Density-matrix bounds for HCCCHNH as C1–N–H1 bends, (8e, 7o)

The model geometry is planar Cs, with these bond lengths in Å: C1–N 1.28; C1–C2 1.42; C2–C3 1.20; N–H1 1.02; C1–H2 1.07; C3–H3 1.05. Angles: C1–C2–C3 180°, C2–C3–H3 180°, C2–C1–N 124°, H2–C1–N 117°, H1–N–C1 116°. Dihedral: C2–C1–N–H1 0°. From there the angle C1–N–H1 is set to θ = 90°, 105°, 120°, 135°, 150°, 165° and 180°, the two arms turning rigidly in the molecular plane. At each point H is the Coulomb Hamiltonian of 8 electrons in the 7 natural orbitals of a ¹A′ CASSCF/cc-pVDZ solution, with 10 inner orbitals (10 a′) kept full. This finite model is defined by its integrals in double precision, and its lower bounds say nothing about the continuum.

Orbitals at 120° (Cs labels; main atomic weights):
1 (a′): on N; N 2p 46%, N 2s 36%
2 (a″): π(C–C); C2 2p 46%, C3 2p 36%
3 (a′): in-plane π(C2–C3); C3 2p 50%, C2 2p 49%
4 (a″): π(C1–N); N 2p 49%, C1 2p 33%
5 (a″): π*(C1–N); N 2p 41%, C1 2p 36%
6 (a′): in-plane π*(C2–C3); C3 2p 49%, C2 2p 49%
7 (a″): π*(C–C); C2 2p 44%, C3 2p 33%

E(θ) is H's lowest singlet eigenvalue, in millihartree (mEh) from −169.713 hartree. The correlation energy will mean its depth below the restricted Hartree–Fock solution of H that is reached from Φ, the closed-shell determinant of these orbitals with most weight in that state. How do the lower bounds hold up along this path, and do MP2 or coupled cluster fall below them?

Energy bounds are rounded outwards (lower ones down, upper ones up), and MP2, CCSD and CCSD(T) energies towards E. The bounds' gaps, and the percentages that follow, come from the printed numbers.

⟨H⟩ is linear in the one- and two-electron density matrices (the moments), so its minimum under conditions that every state obeys is a lower bound, here certified in interval arithmetic. The minimizing moments are called the optimum. With annihilators a, occupations n = a†a and their total N, ⟨B†B⟩ ≥ 0 for any linear combination B of monomials aa (D), a†a† (Q) or a†a (G). For aaa (T1) or a†aa (T2), the three-electron terms cancel in ⟨B†B + BB†⟩ ≥ 0. The moments are spin-invariant, and obey the sum rules ⟨X(N − 8)⟩ = ⟨XS_z⟩ = 0 for X = 1 or a†a.

Full CI gives the trial state Ψ (¹A′), which is numerically exact, so the gaps below are the lower bounds' own slack.
θ | natural occupations | weight of Φ | correlation energy | E ≤
90° | 2.00 1.95 1.94 1.90 0.11 0.06 0.05 | 0.90 | 106 | −91.783
105° | 2.00 1.95 1.94 1.90 0.11 0.06 0.05 | 0.90 | 106 | −107.655
120° | 2.00 1.94 1.94 1.90 0.11 0.06 0.05 | 0.90 | 106 | −105.624
135° | 2.00 1.94 1.94 1.90 0.11 0.06 0.05 | 0.89 | 106 | −91.883
150° | 2.00 1.94 1.94 1.90 0.11 0.06 0.05 | 0.89 | 106 | −73.023
165° | 2.00 1.94 1.94 1.90 0.11 0.06 0.05 | 0.89 | 106 | −56.363
180° | 2.00 1.94 1.94 1.90 0.11 0.06 0.05 | 0.89 | 106 | −48.845

Lower bounds, with each gap as a share of the correlation energy:
θ | DQ | DQG | DQG+T1 | DQG+T1+T2
90° | −370 (262%) | −96.16 (4.1%) | −94.07 (2.2%) | −92.442 (0.62%)
105° | −386 (263%) | −112.04 (4.1%) | −109.94 (2.2%) | −108.314 (0.62%)
120° | −384 (263%) | −110.02 (4.1%) | −107.90 (2.1%) | −106.283 (0.62%)
135° | −368 (260%) | −96.26 (4.1%) | −94.14 (2.1%) | −92.541 (0.62%)
150° | −347 (258%) | −77.32 (4.1%) | −75.21 (2.1%) | −73.679 (0.62%)
165° | −332 (260%) | −60.59 (4.0%) | −58.49 (2.0%) | −57.020 (0.62%)
180° | −329 (264%) | −53.24 (4.1%) | −51.10 (2.1%) | −49.511 (0.63%)
mean seconds | 0.05 | 0.09 | 0.2 | 1.3

Next is the DQG optimum, uncertified. An eigenvalue is the least value of a condition's mean square over B with coefficients of norm 1 (– if above −10⁻⁵).
θ | DQG gap | largest difference from Ψ's occupations | T1 eigenvalue | T2 eigenvalue | gap closed by T1
90° | 4.377 | 0.0066 | −0.0068 | −0.011 | 48%
105° | 4.385 | 0.0067 | −0.0069 | −0.011 | 48%
120° | 4.396 | 0.0067 | −0.0070 | −0.011 | 48%
135° | 4.377 | 0.0067 | −0.0072 | −0.011 | 48%
150° | 4.297 | 0.0066 | −0.0073 | −0.011 | 49%
165° | 4.227 | 0.0065 | −0.0071 | −0.011 | 50%
180° | 4.395 | 0.0067 | −0.0069 | −0.010 | 49%

At 120°, where the DQG gap is largest in mEh, Ψ has the leading weights |2222000⟩ 0.895, |2220200⟩ 0.035, |2202020⟩ 0.016 (digits are occupations of that point's natural orbitals, in order). The DQG optimum violates T1, for example on orbitals 2 [π(C–C)], 5 [π*(C1–N)] and 7 [π*(C–C)]. For B = a₇↑a₅↑a₂↑ (braces are anticommutators), {B†, B} = n₂↑n₅↑n₇↑ + (1−n₂↑)(1−n₅↑)(1−n₇↑) = 1 − n₂↑ − n₅↑ − n₇↑ + n₂↑n₅↑ + n₂↑n₇↑ + n₅↑n₇↑ has the mean 0.001 in Ψ, but −0.002 in that optimum. Alone, this inequality gives E ≥ −109.98, closing 0.9% of the gap.

That optimum also violates T2, for example on orbitals 3 [in-plane π(C2–C3)], 5 [π*(C1–N)], 6 [in-plane π*(C2–C3)] and 7 [π*(C–C)]. Take B₁ = a†₇↑a₆↑a₃↑ and B₂ = a†₅↑a₆↑a₃↑.
rounded mean of | Ψ | DQG
{B₁†, B₁} = n₃↑n₆↑(1−n₇↑) + (1−n₃↑)(1−n₆↑)n₇↑ = n₇↑ + n₃↑n₆↑ − n₃↑n₇↑ − n₆↑n₇↑ | 0.0019 | −0.0004
{B₂†, B₂} = n₃↑(1−n₅↑)n₆↑ + (1−n₃↑)n₅↑(1−n₆↑) | 0.0015 | −0.0005
{B₁†, B₂} = −[n₃↑n₆↑ − (1−n₃↑)(1−n₆↑)]a†₅↑a₇↑ = (1 − n₃↑ − n₆↑)a†₅↑a₇↑ | 0.0005 | 0.0018
The last column's −0.0005 for B₂ is already impossible, and the cross term makes it worse. For B = B₁ − B₂, ⟨B†B + BB†⟩ = −0.0004 − 0.0005 − 2×0.0018 = −0.0045, against 0.0024 in Ψ. Alone, this 2×2 block gives E ≥ −109.98, closing 0.9% of the gap.

At 180°, Ψ has the leading weights |2222000⟩ 0.894, |2220200⟩ 0.037, |2202020⟩ 0.016. The DQG optimum violates T1, for example on orbitals 2 [π(C–C)], 5 [π*(C1–N)] and 7 [π*(C–C)]. For B = a₇↑a₅↑a₂↑, {B†, B} = n₂↑n₅↑n₇↑ + (1−n₂↑)(1−n₅↑)(1−n₇↑) = 1 − n₂↑ − n₅↑ − n₇↑ + n₂↑n₅↑ + n₂↑n₇↑ + n₅↑n₇↑ has the mean 0.001 in Ψ, but −0.002 in that optimum. Alone, this inequality, the better of two tried, gives E ≥ −53.20, closing 0.9% of the gap.

MP2, CCSD (iterated from the CISD amplitudes) and CCSD(T) are floating-point values for the same H, on the restricted Hartree–Fock solution that Φ relaxes to.
θ | HOMO–LUMO gap (hartree) | MP2 | CCSD | CCSD(T)
90° | 0.55 | −63.8 | −90.79 | −91.06
105° | 0.55 | −79.5 | −106.66 | −106.93
120° | 0.55 | −77.3 | −104.63 | −104.90
135° | 0.54 | −63.4 | −90.89 | −91.16
150° | 0.54 | −44.4 | −72.04 | −72.30
165° | 0.54 | −27.7 | −55.38 | −55.64
180° | 0.54 | −20.2 | −47.85 | −48.12
All the values shown lie above the upper bounds, and so above E.

One point's lower bound and another's upper bound enclose E(180°) − E(105°), which the trial energies put at 58.81.
conditions | at least | at most | width over that
DQG | −53.24 − (−107.655) = 54.415 | −48.845 − (−112.04) = 63.195 | 15%
DQG+T1 | −51.10 − (−107.655) = 56.555 | −48.845 − (−109.94) = 61.095 | 7.7%
DQG+T1+T2 | −49.511 − (−107.655) = 58.144 | −48.845 − (−108.314) = 59.469 | 2.3%
DQG+T1+T2 proves that 105° is the lowest of these points in this orbital space, whereas DQG+T1 cannot rule out 120°.